The order of levels in a quartic potential in three dimensions

(a) A particle in three dimensions has H = −∇² + V with V = 4r⁴ + 2r² + 9r (ħ²/2m = 1). Let E(n, ℓ) be the level with n radial nodes and angular momentum ℓ ≥ 0. Place E(1, 0) among the nodeless levels E(0, ℓ).
(b) As in (a), with V = 4r⁴ + 9r² + 9r.

Bounds are rounded outwards (lower ones down, upper ones up). Percentages come from the rounded numbers as printed.

(a) Sector ℓ = 0. Here ∇²ψ = ψ″ + 2ψ′/r, with weight r². The harmonic potential V₀ = 961r²/64 has levels eₙ = (31/8)(4n + 3). Since
  V − V₀ + 1/12 = 4r⁴ − 833r²/64 + 9r + 1/12 = r(r − 21/20)²(4r + 42/5) + (343/1600)(r − 1044/1715)² + 2503/643125 ≥ 0
min–max gives E(1, 0) ≥ 217/8 − 1/12 = 649/24.

Take φ = r^(3/2) e^(−5r) and the orthogonal χ = (r − 3/5)φ. Matrix elements are taken as (g, Hh) = ∫(g′h′ + Vgh). Averaging over the normalized φ², ⟨rⁿ⁺¹⟩/⟨rⁿ⟩ = (n + 6)/10, so ⟨1/r²⟩ = 5, ⟨1/r⟩ = 2, ⟨r⟩ = 3/5, ⟨r²⟩ = 21/50, ⟨r³⟩ = 42/125, ⟨r⁴⟩ = 189/625, ⟨r⁵⟩ = 189/625 and ⟨r⁶⟩ = 2079/6250. Then
  (φ, Hφ) = ⟨4r⁴ + 2r² + 9r + 25 − 15/r + 9/(4r²)⟩ = 756/625 + 21/25 + 27/5 + 25 − 30 + 45/4 = 34249/2500
  (φ, Hχ) = ⟨4r⁵ − 12r⁴/5 + 2r³ + 39r²/5 + 98r/5 − 35 + 51/(4r) − 27/(20r²)⟩ = 756/625 − 2268/3125 + 84/125 + 819/250 + 294/25 − 35 + 51/2 − 27/4 = −727/12500
  (χ, Hχ) = ⟨4r⁶ − 24r⁵/5 + 86r⁴/25 + 33r³/5 + 373r²/25 − 1294r/25 + 157/4 − 99/(10r) + 81/(100r²)⟩ = 4158/3125 − 4536/3125 + 16254/15625 + 1386/625 + 7833/1250 − 3882/125 + 157/4 − 99/5 + 81/20 = 28864/15625
  ‖χ‖² = ⟨r² − 6r/5 + 9/25⟩ = 21/50 − 18/25 + 9/25 = 3/50
The Ritz values solve (E − 34249/2500)(E − 57728/1875) = 528529/9375000, so E(0, 0) ≤ 333659/15000 − √((25633/3000)² + 528529/9375000) < 13.70 and E(1, 0) ≤ 333659/15000 + √((25633/3000)² + 528529/9375000) < 30.80.

Sector ℓ = 1, where ψ = rf(r) times a harmonic and the weight is r⁴. The state f = e^(−a²r²/2) has ⟨rⁿ⁺²⟩/⟨rⁿ⟩ = (n + 5)/(2a²) and ⟨r⟩ = 8/(3√π·a), and kinetic energy 5a²/2. So ⟨H⟩ = 5a²/2 + 35/a⁴ + 5/a² + 24/(√π·a), which has a minimum near a = 1.96, and a = 2 gives E(0, 1) ≤ 10 + 35/16 + 5/4 + 12/√π = 215/16 + 12/√π < 20.21.

Sector ℓ = 3, where ψ = r³f(r) times a harmonic and the weight is r⁸. Here H ≥ inf U with U = V + div W − W² and div W = W′ + 8W/r. For W = 4r,
  div W = 36 and W² = 16r²
  U = 4r⁴ − 14r² + 9r + 36
  U − 139/4 = 4r⁴ − 14r² + 9r + 5/4 = (r − 9/8)²(4r² + 9r + 911/1040) + (81/260)(r − 97/144)² ≥ 0
so E(0, 3) ≥ 139/4 = 34.75.

So E(0, 1) < E(1, 0) < E(0, 3), with 27.04 ≤ E(1, 0) ≤ 30.80, a width of 25% of its numerical height above E(0, 0). These bounds don't place E(0, 2). Numerically (uncertified), E(1, 0) ≈ 28.046, E(0, 0) ≈ 12.732, E(0, 1) ≈ 20.170, E(0, 2) ≈ 27.780 and E(0, 3) ≈ 35.659.

(b) Sector ℓ = 0. Here ∇²ψ = ψ″ + 2ψ′/r, with weight r². The harmonic potential V₀ = 2209r²/100 has levels eₙ = (47/10)(4n + 3). Since
  V − V₀ + 1/6 = 4r⁴ − 1309r²/100 + 9r + 1/6 = (r − 21/20)²(4r² + 42r/5 + 7/50) + 33r/1000 + 739/60000 ≥ 0
min–max gives E(1, 0) ≥ 329/10 − 1/6 = 491/15.

Take φ = r² e^(−6r) and the orthogonal χ = (r − 7/12)φ. Averaging over the normalized φ², ⟨rⁿ⁺¹⟩/⟨rⁿ⟩ = (n + 7)/12, so ⟨1/r²⟩ = 24/5, ⟨1/r⟩ = 2, ⟨r⟩ = 7/12, ⟨r²⟩ = 7/18, ⟨r³⟩ = 7/24, ⟨r⁴⟩ = 35/144, ⟨r⁵⟩ = 385/1728 and ⟨r⁶⟩ = 385/1728. Then
  (φ, Hφ) = ⟨4r⁴ + 9r² + 9r + 36 − 24/r + 4/r²⟩ = 35/36 + 7/2 + 21/4 + 36 − 48 + 96/5 = 1523/90
  (φ, Hχ) = ⟨4r⁵ − 7r⁴/3 + 9r³ + 15r²/4 + 123r/4 − 51 + 20/r − 7/(3r²)⟩ = 385/432 − 245/432 + 21/8 + 35/24 + 287/16 − 51 + 40 − 56/5 = 313/2160
  (χ, Hχ) = ⟨4r⁶ − 14r⁵/3 + 373r⁴/36 − 3r³/2 + 457r²/16 − 1199r/16 + 225/4 − 91/(6r) + 49/(36r²)⟩ = 385/432 − 2695/2592 + 13055/5184 − 7/16 + 3199/288 − 8393/192 + 225/4 − 91/3 + 98/15 = 1279/720
  ‖χ‖² = ⟨r² − 7r/6 + 49/144⟩ = 7/18 − 49/72 + 49/144 = 7/144
The Ritz values solve (E − 1523/90)(E − 1279/35) = 97969/226800, so E(0, 0) ≤ 33683/1260 − √((12361/1260)² + 97969/226800) < 16.91 and E(1, 0) ≤ 33683/1260 + √((12361/1260)² + 97969/226800) < 36.57.

Sector ℓ = 1, where ψ = rf(r) times a harmonic and the weight is r⁴. The state f = e^(−a²r²/2) has ⟨rⁿ⁺²⟩/⟨rⁿ⟩ = (n + 5)/(2a²) and ⟨r⟩ = 8/(3√π·a), and kinetic energy 5a²/2. So ⟨H⟩ = 5a²/2 + 35/a⁴ + 45/(2a²) + 24/(√π·a), which has a minimum near a = 2.14, and a = 2 gives E(0, 1) ≤ 10 + 35/16 + 45/8 + 12/√π = 285/16 + 12/√π < 24.59.

Sector ℓ = 3, where ψ = r³f(r) times a harmonic and the weight is r⁸. Here H ≥ inf U with U = V + div W − W² and div W = W′ + 8W/r. For W = 14r/3,
  div W = 42 and W² = 196r²/9
  U = 4r⁴ − 115r²/9 + 9r + 42
  U − 42 = 4r⁴ − 115r²/9 + 9r = 4r²(r − 1)² + 8r(r − 151/144)² + 527r/2592 ≥ 0
so E(0, 3) ≥ 42.

So E(0, 1) < E(1, 0) < E(0, 3), with 32.73 ≤ E(1, 0) ≤ 36.57, a width of 21% of its numerical height above E(0, 0). These bounds don't place E(0, 2). Numerically (uncertified), E(1, 0) ≈ 33.568, E(0, 0) ≈ 15.276, E(0, 1) ≈ 24.353, E(0, 2) ≈ 33.486 and E(0, 3) ≈ 42.789.